Closed-form bounds for a C₁₉H₁₃ radical with four hexagons in the Hubbard model

The molecule is C₁₉H₁₃, with the SMILES [CH2]C=C1C=CC2=C3C(=CC4=CC=CC=C42)C=CC=C13. Its 19 carbons, numbered in that order, have one π orbital each, and the 22 bonds are 1–2–…–15, 16–17–18–19, 3–19, 6–15, 7–19, 8–16 and 10–15. The Hamiltonian is H = −t Σ hᵢⱼ + U Σ nᵢ↑nᵢ↓, where hᵢⱼ = Σσ (c†ᵢσ cⱼσ + h.c.) hops along a bond. Here t = 1 and U = 2.4, so energies are in units of t.

We bracket E₀, the lowest energy of this finite lattice model with 19 π electrons, from the bond graph and its spectrum. Working figures are rounded, while bounds come from interval arithmetic.

Bounds are rounded outwards (lower ones down, upper ones up), and working figures to the nearest. Gaps and percentages come from the printed bounds, and a percentage after “at least” is rounded down.

The graph is bipartite, with the 10 atoms 1, 3, 5, 7, 9, 11, 13, 15, 16 and 18 on one sublattice and nine on the other, so by Lieb's theorem the ground state has spin 1/2. Its adjacency matrix A has one zero eigenvalue, and the others are ±x, where y = x² solves y⁹ − 22y⁸ + 199y⁷ − 970y⁶ + 2804y⁵ − 4979y⁴ + 5424y³ − 3487y² + 1192y − 162 = 0. So x = 2.5419, 2.1259, 1.8305, 1.5725, 1.3526, 1 (three times) and 0.6049. Dropping the repulsion gives E₀ ≥ −2Σx ≥ −26.057.

Langer and Mattis's bound splits H − 11.4 by spin, into two copies of Tσ + 0.6Σsᵢ(nᵢσ − ½), where Tσ is one spin's hopping and sᵢ = 2nᵢ,−σ − 1 = ±1 is conserved. With s the diagonal matrix of those signs, each is at least −½tr√(A² + 0.36 − 0.6(As + sA)). Changing sign on one sublattice reverses only the last term, so by concavity it can be dropped:
E₀ ≥ 11.4 − tr√(A² + 0.36) ≈ 11.4 − 2(2.6118 + 2.2089 + 1.9263 + 1.6831 + 1.4797 + 3×1.1662 + 0.8520) − 0.6 = −17.7208, and the certified bound is E₀ ≥ −17.721.

Counting closed walks avoids the eigenvalues. From tr A² = 44, Jensen's inequality gives E₀ ≥ 11.4 − 19√(44/19 + 0.36) ≥ −19.680. The graph has 22 bonds, 32 two-bond paths, 48 three-bond paths, seven three-armed stars and four 6-cycles, so tr A⁴ = 2×22 + 4×32 = 172 and tr A⁶ = 2×22 + 12×32 + 6×48 + 12×7 + 12×4 = 848. The Gauss rule with these moments of y = x² has nodes at the roots of 111y² − 712y + 644, 1.0896 and 5.3248, with weights 13.4990 and 5.5010. It can only overestimate √(y + 0.36), whose fourth derivative is negative, so E₀ ≥ −17.969, which recovers 87% of the 1.959 that Jensen lost.

For upper bounds, let the two spins fill the negative levels of −A with opposite staggered potentials ±Δ. At Δ = 0.4, with ω = √(x² + Δ²), each eigenvalue ±x contributes −x²/ω to the hopping energy and Δ/ω to the total staggered moment.

x | eigenvalues | ω | x²/ω | Δ/ω
2.5419 | 2 | 2.573 | 2.511 | 0.155
2.1259 | 2 | 2.163 | 2.089 | 0.185
1.8305 | 2 | 1.874 | 1.788 | 0.213
1.5725 | 2 | 1.623 | 1.524 | 0.246
1.3526 | 2 | 1.411 | 1.297 | 0.283
1.0000 | 6 | 1.077 | 0.929 | 0.371
0.6049 | 2 | 0.725 | 0.505 | 0.552
0.0000 | 1 | 0.400 | 0.000 | 1.000

The hopping energy is −25.002, and the moment per atom is m = 0.3418. Each atom's double occupancy is (1 − mᵢ²)/4, and uneven moments only lower the total, so this spin-density wave's repulsion is at most 11.4(1 − m²) ≈ 10.068, and E₀ ≤ −14.933. A self-consistent unrestricted determinant reaches −14.991, with |n↑ − n↓| = 0.62 (1), 0.50 (9), 0.45 (2), 0.42 (16), 0.41 (18), 0.39 (5), 0.38 (4), 0.37 (11), 0.34 (3, 14, 17), 0.33 (13), 0.32 (12), 0.29 (6), 0.27 (8, 15, 19) and 0.25 (7, 10) on the atoms in brackets.

A product of singlets puts the six-electron ground state on the hexagons {3, 4, 5, 6, 7, 19} and {10, 11, 12, 13, 14, 15} (at most −4.9928 each) and the two-electron one on 1–2, 8–16 and 17–18 (1.2 − √5.44 = −1.1324 each), and leaves one electron on atom 9. The other seven bonds average to zero, so E₀ ≤ −13.382.

With the unrestricted determinant, −17.721 ≤ E₀ ≤ −14.991, a gap of 18% of that state's binding energy from separate atoms. A matrix-product state of bond dimension 200 reaches −16.538, so at least 56% of that gap is on the upper side. Redoing the closed-form constructions at other U gives:

U | E₀ ≥ | ≤ spin-density wave | ≤ product of singlets | gap to the best of these
0.5 | −23.923 | −23.688 | −19.847 | 0.99%
1 | −22.014 | −21.328 | −17.886 | 3.2%
2 | −18.807 | −16.671 | −14.527 | 13%
4 | −14.248 | −10.090 | −9.822 | 41%
8 | −9.242 | −5.370 | −5.512 | 68%
16 | −5.207 | −2.733 | −2.859 | 82%